Consistent marginals for the spin-3/2 XXZ chain with single-ion anisotropy and a field along z

Each site n ∈ ℤ has a spin Sₙ of length 3/2 (ħ = 1), and

H = Σₙ [SˣₙSˣₙ₊₁ + SʸₙSʸₙ₊₁ + 0.25 SᶻₙSᶻₙ₊₁ + (Sᶻₙ)² − 1.5 Sᶻₙ].

Bound the ground-state energy per site, e, by requiring a cluster's density matrix to look translation invariant.

Gaps and percentages come from the printed, rounded numbers, unless stated otherwise.

On S₁S₂S₃, sharing each term equally among its copies gives

K = (1/2) (Sˣ₁Sˣ₂ + Sʸ₁Sʸ₂ + Sˣ₂Sˣ₃ + Sʸ₂Sʸ₃) + (1/8) (Sᶻ₁Sᶻ₂ + Sᶻ₂Sᶻ₃) + (1/3) [(Sᶻ₁)² + (Sᶻ₂)² + (Sᶻ₃)²] − (1/2) (Sᶻ₁ + Sᶻ₂ + Sᶻ₃),

whose translates add up to H. The lowest sectors of K begin at −2.293 for total Sᶻ = ½ (12 states), −2.3323 for 3/2 (10) and −1.896 for 5/2 (6). So e ≥ −2.3323 (bounds are verified and rounded outwards). Averaged over translations, the true state has the same reduced density matrix (marginal) on S₁S₂ and S₂S₃, and minimizing ⟨K⟩ under that condition raises the bound to −2.2726. To see what matters, each row below requires one more operator to have the same mean on all its copies in the cluster. Each was picked for its gain and simplicity, from up to 13 tried at that step.

operator | copies' means in the previous optimal density matrix | e ≥ | part of the full gain so far
Sᶻₙ | 0.59, 0.31, 0.59 | −2.2996 | 55%
(Sᶻₙ)² | 0.61, 0.74, 0.61 | −2.2730 | 99%

The multipliers of these conditions add terms that cancel between translates. Rounded, they give the certificate

K′ = 0.5 (Sˣ₁Sˣ₂ + Sʸ₁Sʸ₂) + 0.5 (Sˣ₂Sˣ₃ + Sʸ₂Sʸ₃) + 0.125 Sᶻ₁Sᶻ₂ + 0.125 Sᶻ₂Sᶻ₃ + 0.15 (Sᶻ₁)² + 0.7 (Sᶻ₂)² + 0.15 (Sᶻ₃)² − 0.3 Sᶻ₁ − 0.9 Sᶻ₂ − 0.3 Sᶻ₃.

The lowest sectors of K′ begin at −2.267 for total Sᶻ = ½, −2.2771 for 3/2 and −1.922 for 5/2. So e ≥ −2.2771. The last row's −2.2730 uses the multipliers before rounding, and the full −2.2726 uses all the conditions, in separate certificates.

On S₁…S₄, equal shares give −2.2650, and equal marginals on S₁S₂S₃ and S₂S₃S₄ give −2.2097.

operator | copies' means in the previous optimal density matrix | e ≥ | part of the full gain so far | lost if only this row is dropped (from unrounded values)
(Sᶻₙ)²Sᶻₙ₊₁ | −0.07, 0.04, 0.09 | −2.2540 | 20% | under 0.1%
(Sᶻₙ)² | 0.47, 0.61, 0.61, 0.48 | −2.2421 | 41% | 66%
Sᶻₙ | 0.38, 0.30, 0.24, 0.34 | −2.2213 | 79% | 37%
SˣₙSˣₙ₊₁ + SʸₙSʸₙ₊₁ | −2.39, −2.24, −2.39 | −2.2104 | 99% | 20%

Rounded, the multipliers of these conditions give

K″ = 0.26 (Sˣ₁Sˣ₂ + Sʸ₁Sʸ₂) + 0.48 (Sˣ₂Sˣ₃ + Sʸ₂Sʸ₃) + 0.26 (Sˣ₃Sˣ₄ + Sʸ₃Sʸ₄) + 0.08 Sᶻ₁Sᶻ₂ + 0.09 Sᶻ₂Sᶻ₃ + 0.08 Sᶻ₃Sᶻ₄ + 0.06 (Sᶻ₁)² + 0.44 (Sᶻ₂)² + 0.44 (Sᶻ₃)² + 0.06 (Sᶻ₄)² − 0.16 Sᶻ₁ − 0.58 Sᶻ₂ − 0.6 Sᶻ₃ − 0.16 Sᶻ₄.

The multiplier of (Sᶻₙ)²Sᶻₙ₊₁ rounds to zero. The lowest sectors of K″ begin at −2.073 for total Sᶻ = 0, −2.2134 for 1 and −2.204 for 2. So e ≥ −2.2134. The last row's −2.2104 uses the multipliers before rounding, and the full −2.2097 uses all the conditions, in separate certificates.

Matrix-product states of bond dimension χ give e ≤ −2.088 (χ = 2), −2.117 (χ = 4), −2.121 (χ = 8) and −2.122 (χ = 32). The best product state found has −1.886, so the correlation energy is about 0.236. The table's three lower bounds impose no condition, equal means for the terms of H, and equal marginals. The gap from the third to −2.122 is given relative to the correlation energy.

cluster | states | no condition | terms of H | marginals | gap | time
S₁S₂ | 16 | −2.541 | −2.541 | −2.541 | 178% | 0.04 s
S₁S₂S₃ | 64 | −2.3323 | −2.273 | −2.2726 | 64% | 0.08 s
S₁…S₄ | 256 | −2.2650 | −2.2103 | −2.2097 | 37% | 0.3 s

Hence −2.2097 ≤ e ≤ −2.122. The lower bound comes from the marginals on S₁…S₄, by a separate certificate that is not printed. On S₁…S₄, operators outside H close 0.7% of the gap left at −2.2103.

uncertified mean | optimum on 3 spins | on 4 | trial state
SˣₙSˣₙ₊₁ + SʸₙSʸₙ₊₁ | −2.325 | −2.307 | −2.208
SᶻₙSᶻₙ₊₁ | −0.102 | −0.112 | −0.057
(Sᶻₙ)² | 0.628 | 0.605 | 0.631
Sᶻₙ | 0.367 | 0.320 | 0.353

The optimum has entropy 0.97 bits on S₁S₂S₃ but 1.62 on S₁S₂, a drop that no translation-invariant state can have. On S₁…S₄ the drop is 0.79 bits.

With coefficient g on O = Sᶻₙ, equal marginals within S₁…S₄ and freshly optimized trial states with χ ≤ 16 give:

g | e ≥ | e ≤ | product state | gap | ⟨O⟩ at the optimum | in the trial state
−0.375 | −1.967 | −1.873 | −1.624 | 38% | 0.049 | 0.088
−0.75 | −2.018 | −1.923 | −1.676 | 38% | 0.227 | 0.176
−1.5 | −2.2097 | −2.121 | −1.886 | 38% | 0.320 | 0.353
−2.25 | −2.552 | −2.453 | −2.237 | 46% | 0.500 | 0.530
−3 | −3.006 | −2.918 | −2.731 | 47% | 0.750 | 0.709